A particle in a wavy disc with the harmonics 2, 3 and 5

A hard wall follows (ρ cos t, ρ sin t), with ρ = 1 + 0.2 cos 2t + 0.05 cos 3t + 0.05 cos 5t. Bound the lowest eigenvalue λ of the continuum −∇² inside.

Bounds, including those on the sums u and v, are rounded outwards (lower ones down, upper ones up). Percentages come from the printed bounds.

The area is 1.0225π, so Faber–Krahn gives λ ≥ 5.655. In polar coordinates, these two sums solve −∇²ψ = k²ψ exactly, for k = 2.43 and 2.55:

u = J₀(2.43r) − 0.03 J₁(2.43r) cos θ + 0.55 J₂(2.43r) cos 2θ + 0.23 J₃(2.43r) cos 3θ − 0.41 J₄(2.43r) cos 4θ + 1.5 J₅(2.43r) cos 5θ
v = J₀(2.55r) − 0.05 J₁(2.55r) cos θ + 0.61 J₂(2.55r) cos 2θ + 0.18 J₃(2.55r) cos 3θ − 0.43 J₄(2.55r) cos 4θ + 1.1 J₅(2.55r) cos 5θ

Along the part of the wall that symmetry doesn't repeat, with each term rounded to three decimals and left out if that gives zero:

t | r | u on the wall | v on the wall
0° | 1.300 | −0.309 − 0.008 + 0.267 + 0.077 − 0.063 + 0.080 = 0.044 | −0.348 − 0.011 + 0.291 + 0.065 − 0.076 + 0.071 = −0.008
15° | 1.222 | −0.249 − 0.010 + 0.231 + 0.049 − 0.026 + 0.016 = 0.011 | −0.296 − 0.014 + 0.257 + 0.042 − 0.032 + 0.014 = −0.029
30° | 1.057 | −0.081 − 0.012 + 0.125 + 0.017 − 0.029 = 0.020 | −0.140 − 0.019 + 0.143 + 0.020 − 0.026 = −0.022
45° | 0.929 | 0.078 − 0.012 − 0.028 + 0.021 − 0.013 = 0.046 | 0.018 − 0.019 − 0.025 + 0.026 − 0.012 = −0.012
60° | 0.875 | 0.152 − 0.008 − 0.105 − 0.034 + 0.009 + 0.007 = 0.021 | 0.093 − 0.014 − 0.122 − 0.030 + 0.011 + 0.006 = −0.056
75° | 0.840 | 0.201 − 0.004 − 0.172 − 0.022 − 0.007 + 0.011 = 0.007 | 0.143 − 0.007 − 0.202 − 0.019 − 0.009 + 0.010 = −0.084
90° | 0.800 | 0.256 − 0.187 − 0.013 = 0.056 | 0.201 − 0.221 − 0.016 = −0.036
105° | 0.814 | 0.237 + 0.004 − 0.166 + 0.020 − 0.007 − 0.010 = 0.078 | 0.181 + 0.007 − 0.195 + 0.018 − 0.008 − 0.009 = −0.006
120° | 0.925 | 0.084 + 0.008 − 0.111 + 0.039 + 0.011 − 0.009 = 0.022 | 0.024 + 0.013 − 0.129 + 0.034 + 0.013 − 0.008 = −0.053
135° | 1.071 | −0.098 + 0.010 + 0.038 + 0.035 + 0.025 = 0.010 | −0.156 + 0.015 + 0.033 + 0.042 + 0.022 = −0.044
150° | 1.143 | −0.176 + 0.011 + 0.131 + 0.021 + 0.040 = 0.027 | −0.230 + 0.016 + 0.148 + 0.026 + 0.036 = −0.004
165° | 1.125 | −0.157 + 0.012 + 0.225 − 0.042 − 0.020 − 0.011 = 0.007 | −0.212 + 0.019 + 0.255 − 0.036 − 0.025 − 0.010 = −0.009
180° | 1.100 | −0.130 + 0.013 + 0.257 − 0.057 − 0.038 − 0.039 = 0.006 | −0.187 + 0.020 + 0.292 − 0.049 − 0.046 − 0.036 = −0.006

A fine grid with a bound on the second derivative proves u ≥ 0.0025 and v ≤ −0.0037 on the whole wall. As v(0) = 1, a nodal domain of v lies inside, so λ ≤ 2.55² = 6.5025. If u were negative somewhere inside, that nodal domain would have the level 2.43², and so by Faber–Krahn an area of at least 0.9793π. For r ≤ 0.25, |Jₘ(x)| ≤ (x/2)ᵐ/m! gives u ≥ J₀(0.6075) − 0.036 > 0. The remaining area 0.96π is too small. So u is positive, and by Barta λ ≥ 2.43² = 5.9049. Linear programs for the coefficients, which must leave a margin for the gaps in the grid, give:

highest order | lower | upper | gap/upper | time
0 | 3.42 | 9.16 | 63% | 0.3 s
1 | 3.87 | 9.04 | 57% | 0.4 s
2 | 5.53 | 6.86 | 19% | 0.5 s
4 | 5.75 | 6.58 | 13% | 0.7 s
7 | 6.01 | 6.38 | 5.8% | 1.0 s
11 | 6.149 | 6.241 | 1.5% | 1.4 s
17 | 6.175 | 6.215 | 0.64% | 2.1 s

The best lower bound, 6.175, beats Faber–Krahn by 9.2%.